A spin-6 Bose gas with collision energies 0, 6, 3, 5, 8, 8, 2: bounds for all particle numbers

N bosons of spin f = 6 share one spatial mode, so each has 13 states. With n_F the number of pairs of total spin F = 0, 2, 4, 6, 8, 10, 12,
H = 6 n₂ + 3 n₄ + 5 n₆ + 8 n₈ + 8 n₁₀ + 2 n₁₂.
Bound the ground-state energy E_N for every N, and the energy per pair e = lim 2E_N/N².

After allowing for any numerical error, bounds are rounded outwards (lower ones down, upper ones up), and the certificate's constant and x_F terms down.

The energy per pair is linear in the fractions x_F of pairs with each F, and any condensate bounds it from above. In one Zeeman state the x_F are squared Clebsch–Gordan coefficients, and the energies are about 2 for |6⟩, 4.870 for |5⟩, 5.540 for |4⟩, 5.062 for |3⟩, 4.568 for |2⟩, 4.857 for |1⟩ and 4.438 for |0⟩. The lowest has x = (0, 0, 0, 0, 0, 0, 1). Among all superpositions of two Zeeman states, the following have the two lowest interior minima. The state √p |1⟩ + √(1 − p) |−1⟩ has at most 4.8568030 p² + 4.8568030 (1 − p)² + 5.7547810 p(1 − p), which is at most 3.867097 at p = 1/2. The state √p |3⟩ + √(1 − p) |1⟩ has at most 5.0622465 p² + 4.8568030 (1 − p)² + 5.9472254 p(1 − p), which is at most 3.963913 at p = 0.474. A search over all 13 amplitudes finds nothing below the best of these, so e ≤ 2.000000, with x ≈ (0, 0, 0, 0, 0, 0, 1.000).

For k = 1, …, 12, the rank-k multipole's square, N + 2 Σ R_k(F) n_F with the 6j symbol R_k(F) = 13{6 6 F; 6 6 k}, isn't negative. So G_k = Σ R_k(F) x_F ≥ −1/(N − 1), which tends to 0. Minimizing over the x_F under such conditions bounds e from below. Start from e ≥ 0 at x₀ = 1, and each time impose the violated one that gains most. Only the closest runners-up are named, and bounds come from the unrounded minima.
1. G₁₁ = (−208012 x₀ + 100947 x₄ + 42504 x₆ + 5566 x₈ + 208 x₁₀ + x₁₂)/208012 is −1 there. Imposing G₁₁ ≥ 0 gives e ≥ 1.999990, at x₀ ≈ 0.000005 and x₁₂ ≈ 0.999995. In its place, G₉ (which was −1.0) would give 1.999115, G₇ (which was −1.0) would give 1.979773 and G₅ (which was −1.0) would give 1.830769.
All 12 now hold. As Σ x_F = 1,
6 x₂ + 3 x₄ + 5 x₆ + 8 x₈ + 8 x₁₀ + 2 x₁₂ ≥ 1.9999903 + 2 G₁₁ + 0.0000097 x₀ + 4.0000097 x₂ + 0.0294214 x₄ + 2.5913409 x₆ + 5.9464935 x₈ + 5.9980098 x₁₀,
so for every N, 1.9999903 N(N − 1) − 2 N ≤ 2E_N ≤ 2 N(N − 1). This certificate is rounded.

Before rounding, the two sides agree within 10⁻⁵, so no condensate beats the best one found by more than that, while the mean over all pair states is 68/13. Unrounded, the best condensate has, for k ≤ 8, G₁ ≈ 0.86, G₂ ≈ 0.63, G₃ ≈ 0.39, G₄ ≈ 0.21, G₅ ≈ 0.092, G₆ ≈ 0.034, G₇ ≈ 0.010, G₈ ≈ 0.0024.

At finite N, the bounds on E_N are:
N | ≥ (same certificate) | ≥ (linear program at this N) | ≤ (diagonalization) | ≤ (condensate)
4 | 7.9 | 7.9 | 12.0 | 12.0
5 | 14.9 | 14.9 | 20.0 | 20.0
6 | 23.9 | 23.9 | 30.0 | 30.0
8 | 47.9 | 47.9 | 56.0 | 56.0
9 | 62.9 | 62.9 | 72.0 | 72.0